Completing the square for a cosh-type well in four-dimensional hyperbolic space

(a) A particle in four-dimensional hyperbolic space of curvature −1 has H = −∇² + V with V = 9 cosh⁴r + sech⁴r (ħ²/2m = 1), where r is the distance from a fixed point. E₀ is its lowest energy. Bound E₀ from below by factorizing H, and from above by a trial state.
(b) As in (a), with V = 9 cosh⁴r + 10 sech⁴r.

Bounds are rounded outwards (lower ones down, upper ones up). Gaps, and the percentages by which bounds miss, come from the rounded numbers as printed.

(a) The ground state has no node, so work among radial states. Here ∇²ψ = ψ″ + 3ψ′ coth r, with weight sinh³r. Put y = sech²r ∈ (0, 1], so that y′ = −2y tanh r, tanh²r = 1 − y and V = 9/y² + y².

For real W(r), integrating ‖ψ′ + Wψ‖² by parts gives H = A†A + U, with A = d/dr + W and U = V + div W − W², where div W = W′ + 3W coth r. As A†A ≥ 0, E₀ ≥ inf U, and a number lies under U if the difference can be written with no negative term.

With W = a tanh r, U = 9/y² + 3a − a² + (a² + a)y + y², and inf U is largest near a = 6.46. For W = 6 tanh r,
  div W = 18 + 6y and W² = 36 − 36y
  U = 9/y² − 18 + 42y + y²
  y²(U − 30) = 9 − 48y² + 42y³ + y⁴ = (y − 3/4)²(231/16 + 87y/2 + y²) + (9/4)(y − 5/8)² ≥ 0
so E₀ ≥ 30.

With W = (a/y + b) tanh r, U = (9 − a²)/y² + (a² − 2ab + 5a)/y + 2ab − b² − a + 3b + (b² + b)y + y², and inf U is largest near a = 3.00 and b = 2.87. For W = (3/y + 14/5) tanh r,
  div W = 15/y + 27/5 + 14y/5 and W² = 9/y² + 39/(5y) − 224/25 − 196y/25
  U = 36/(5y) + 359/25 + 266y/25 + y²
  y(U − 812/25) = 36/5 − 453y/25 + 266y²/25 + y³ = (y − 3/4)²(3533/400 + y) + (1323/400)(y − 23/28)² ≥ 0
so E₀ ≥ 812/25 = 32.48.

Upper bound. The mean energy of any trial state is at least E₀. The state ψ = (sech r)^a has ⟨yⁿ⁺¹⟩/⟨yⁿ⟩ = (2a + 2n − 3)/(2a + 2n + 1), and kinetic energy 4a²/(2a + 1). So ⟨H⟩ = 4a²/(2a + 1) + 9(2a − 1)(2a − 3)/((2a − 7)(2a − 5)) + (2a − 1)(2a − 3)/((2a + 1)(2a + 3)), which has a minimum near a = 8.04, and a = 8 gives E₀ ≤ 256/17 + 195/11 + 195/323 = 118634/3553 < 33.39.

So 32.48 ≤ E₀ ≤ 33.39, a gap of 4.0% of the zero-point energy (22.9). Numerically (uncertified) E₀ ≈ 32.873. On the same scale the lower bounds 30.00 and 32.48 miss it by 13% and 1.7%, and the upper by 2.3%. In the numerical state, and for the last W, ⟨A†A⟩ makes up 3% of E₀ − 812/25 and ⟨U − 812/25⟩ the other 97%.

(b) Put y = sech²r ∈ (0, 1], so that y′ = −2y tanh r, tanh²r = 1 − y and V = 9/y² + 10y².

With W = a tanh r, U = 9/y² + 3a − a² + (a² + a)y + 10y², and inf U is largest near a = 5.94. For W = 6 tanh r,
  div W = 18 + 6y and W² = 36 − 36y
  U = 9/y² − 18 + 42y + 10y²
  y²(U − 69/2) = 9 − 105y²/2 + 42y³ + 10y⁴ = y(y − 7/10)²(56 + 10y) + 21(y − 49/75)² + 68/1875 ≥ 0
so E₀ ≥ 69/2 = 34.5.

With W = (a/y + b) tanh r, U = (9 − a²)/y² + (a² − 2ab + 5a)/y + 2ab − b² − a + 3b + (b² + b)y + 10y², and inf U is largest near a = 3.00 and b = 2.21. For W = (3/y + 2) tanh r,
  div W = 15/y + 3 + 2y and W² = 9/y² + 3/y − 8 − 4y
  U = 12/y + 11 + 6y + 10y²
  y(U − 593/16) = 12 − 417y/16 + 6y² + 10y³ = (y − 3/4)²(21 + 10y) + (3/16)(1 − y) ≥ 0
so E₀ ≥ 593/16 > 37.06.

Upper bound. The state ψ = (sech r)^a has ⟨yⁿ⁺¹⟩/⟨yⁿ⟩ = (2a + 2n − 3)/(2a + 2n + 1), and kinetic energy 4a²/(2a + 1). So ⟨H⟩ = 4a²/(2a + 1) + 9(2a − 1)(2a − 3)/((2a − 7)(2a − 5)) + 10(2a − 1)(2a − 3)/((2a + 1)(2a + 3)), which has a minimum near a = 7.69, and a = 8 gives E₀ ≤ 256/17 + 195/11 + 1950/323 = 137939/3553 < 38.83.

A more flexible state does better. Take ψ = (1 − 3y/4)φ with φ = (sech r)^(19/2), so that ψ′/φ = (69y/8 − 19/2) tanh r. Averaging over the normalized φ², ⟨yⁿ⁺¹⟩/⟨yⁿ⟩ = (n + 8)/(n + 10), so ⟨1/y²⟩ = 12/7, ⟨1/y⟩ = 9/7, ⟨y⟩ = 4/5, ⟨y²⟩ = 36/55, ⟨y³⟩ = 6/11 and ⟨y⁴⟩ = 6/13. Then
  norm = ⟨1 − 3y/2 + 9y²/16⟩ = 1 − 6/5 + 81/220 = 37/220
  kinetic = ⟨361/4 − 2033y/8 + 15249y²/64 − 4761y³/64⟩ = 361/4 − 2033/10 + 137241/880 − 14283/352 = 4099/1760
  potential = ⟨9/y² − 27/(2y) + 81/16 + 10y² − 15y³ + 45y⁴/8⟩ = 108/7 − 243/14 + 81/16 + 72/11 − 90/11 + 135/52 = 65565/16016
and E₀ ≤ (4099/1760 + 65565/16016)/(37/220) < 38.19.

So 37.06 ≤ E₀ ≤ 38.19, a gap of 5.9% of the zero-point energy (19.0). Numerically (uncertified) E₀ ≈ 38.007. On the same scale the lower bounds 34.50 and 37.06 miss it by 18% and 5.0%, and the upper bounds 38.83 and 38.19 by 4.3% and 0.96%. In the numerical state, and for the last W, ⟨A†A⟩ makes up 6% of E₀ − 593/16 and ⟨U − 593/16⟩ the other 94%.